Sharing out the kinetic energy in H₅⁴⁺ as a piece of the diamond lattice

Nuclei 1–5, each of charge 1, are fixed at (0,0,1), (1,1,0), (1,3,2), (2,2,1) and (3,1,2), in units of 1/√3. An electron in ℝ³, at distances r₁, …, r₅ from them, has H = −½Δ − 1/r₁ − … − 1/r₅ in atomic units. How well do fragments of fewer than 5 nuclei bound its ground energy E from below?

Bounds are rounded outwards (lower ones down, upper ones up). Gaps, and the percentages of them closed, come from the printed bounds.

The point group Cs makes the sites within {3,5} equivalent. The distances are
site | to 1 | to 2 | to 3 | to 4 | to 5
1 | 0 | 1 | 1.91 | 1.63 | 1.91
2 | 1 | 0 | 1.63 | 1 | 1.63
3 | 1.91 | 1.63 | 0 | 1 | 1.63
4 | 1.63 | 1 | 1 | 0 | 1

If H is an average of Hamiltonians with charges on fewer sites, E is at least the average of their ground energies, since H's ground state is a trial state for each of these fragments. If each fragment's weight is shared among its images under Cs, it's enough to match the total charges 1 on {1}, 1 on {2}, 2 on {3,5} and 1 on {4}. Single atoms do best with charge 5 each and the weights 1/5, 1/5, 2/5 and 1/5, which gives E ≥ −12.5. For more sites, a search with linear programs picks weights, and charges in steps of 0.5. Pairs are certified in spheroidal coordinates, larger fragments by Birman–Schwinger.

With nearest-neighbour pairs:
−½Δ − 3/r₁ − 3/r₂ (sites 1 apart) ≥ −8.199, weight 1/3
−½Δ − 3/r₃ − 1.5/r₄ (sites 1 apart) ≥ −6.065, weight 2/3
The charges add up: (1/3)(3) = 1 on {1}; (1/3)(3) = 1 on {2}; (2/3)(3) = 2 on {3,5}; (2/3)(1.5) = 1 on {4}. So E ≥ −(1/3)(8.199) − (2/3)(6.065) ≥ −6.777.

With all pairs:
−½Δ − 2.5/r₁ − 2.5/r₄ (sites 1.63 apart) ≥ −4.931, weight 2/5
−½Δ − 2.5/r₂ − 2.5/r₃ (sites 1.63 apart) ≥ −4.931, weight 2/5
−½Δ − 2.5/r₃ − 2.5/r₅ (sites 1.63 apart) ≥ −4.931, weight 1/5
The charges add up: (2/5)(2.5) = 1 on {1}; (2/5)(2.5) = 1 on {2}; (2/5)(2.5) + (1/5)(5) = 2 on {3,5}; (2/5)(2.5) = 1 on {4}. So E ≥ −(2/5)(4.931) − (2/5)(4.931) − (1/5)(4.931) ≥ −4.931.

With triples:
−½Δ − 1.5/r₁ − 1/r₂ − 1.5/r₄ (sites 1, 1.63, 1 apart) ≥ −3.445, weight 1/13
−½Δ − 1.5/r₁ − 1/r₂ − 2/r₄ ≥ −4.160, weight 2/13
−½Δ − 1.5/r₁ − 1/r₃ − 1.5/r₄ (sites 1.91, 1.63, 1 apart) ≥ −3.137, weight 3/13
−½Δ − 2/r₁ − 1.5/r₃ − 1.5/r₄ ≥ −4.152, weight 2/13
−½Δ − 2/r₂ − 2/r₃ − 2/r₅ (sites 1.63, 1.63, 1.63 apart) ≥ −5.013, weight 5/13
The charges add up: (1/13)(1.5) + (2/13)(1.5) + (3/13)(1.5) + (2/13)(2) = 1 on {1}; (1/13)(1) + (2/13)(1) + (5/13)(2) = 1 on {2}; (3/13)(1) + (2/13)(1.5) + (5/13)(4) = 2 on {3,5}; (1/13)(1.5) + (2/13)(2) + (3/13)(1.5) + (2/13)(1.5) = 1 on {4}. So E ≥ −(1/13)(3.445) − (2/13)(4.160) − (3/13)(3.137) − (2/13)(4.152) − (5/13)(5.013) ≥ −4.196.

With quadruples:
−½Δ − 1.5/r₁ − 1/r₂ − 1/r₃ − 1.5/r₄ (sites 1, 1.91, 1.63, 1.63, 1, 1 apart) ≥ −4.236, weight 1/5
−½Δ − 1/r₁ − 1.5/r₂ − 1.5/r₃ − 1.5/r₅ (sites 1, 1.91, 1.91, 1.63, 1.63, 1.63 apart) ≥ −4.193, weight 1/5
−½Δ − 1.5/r₁ − 1/r₃ − 1/r₄ − 1/r₅ (sites 1.91, 1.63, 1.91, 1, 1.63, 1 apart) ≥ −3.316, weight 1/15
−½Δ − 2/r₁ − 1/r₃ − 1.5/r₄ − 1/r₅ ≥ −4.457, weight 1/5
−½Δ − 1.5/r₂ − 1/r₃ − 1/r₄ − 1/r₅ (sites 1.63, 1, 1.63, 1, 1.63, 1 apart) ≥ −3.741, weight 1/3
The charges add up: (1/5)(1.5) + (1/5)(1) + (1/15)(1.5) + (1/5)(2) = 1 on {1}; (1/5)(1) + (1/5)(1.5) + (1/3)(1.5) = 1 on {2}; (1/5)(1) + (1/5)(3) + (1/15)(2) + (1/5)(2) + (1/3)(2) = 2 on {3,5}; (1/5)(1.5) + (1/15)(1) + (1/5)(1.5) + (1/3)(1) = 1 on {4}. So E ≥ −(1/5)(4.236) − (1/5)(4.193) − (1/15)(3.316) − (1/5)(4.457) − (1/3)(3.741) ≥ −4.046.

All 5 nuclei together, with 10 Sturmian shells each, give −3.9069 ≤ E ≤ −3.9024 in 1.5 s. Gaps are measured from −3.9024.
fragments | site sets tried | lower | gap/(−E) | previous gap closed | added time
atoms | 4 | −12.5 | 220% | – | –
nearest-neighbour pairs | 3 | −6.777 | 74% | 67% | 0.1 s
all pairs | 7 | −4.931 | 26% | 64% | 80 ms
triples | 7 | −4.196 | 7.5% | 71% | 12 s
quadruples | 4 | −4.046 | 3.7% | 51% | 19 s

By weight, the chosen pairs are 1.63 apart, against 1.43 over all 10 pairs. Searching again without one pair and its equivalents takes −4.931 to −5.314 for {2,3}, −5.313 for {1,4} and −5.123 for {3,5}. The pair bound lets each fragment choose its own state, with these uncertified moments:
state | ⟨−½Δ⟩ | ⟨1/r⟩ at 1 | ⟨1/r⟩ at 2 | ⟨1/r⟩ at 3,5 | ⟨1/r⟩ at 4
{1,4}, charges 2.5, 2.5 | 2.73 | 1.53 | – | – | 1.53
{2,3}, charges 2.5, 2.5 | 2.73 | – | 1.53 | 1.53 | –
{3,5}, charges 2.5, 2.5 | 2.73 | – | – | 1.53 | –
all 5 | 1.3 | 0.813 | 1.14 | 0.916 | 1.38
On average they pay 2.73 of kinetic energy for 7.66 of attraction, where the real state pays 1.3 for 5.2.

The nuclei repel by at least 7.493, so the −6.777 from nearest-neighbour pairs, unlike the atoms' bound, puts this geometry above −0.5, the energy of hydrogen and 4 distant bare nuclei.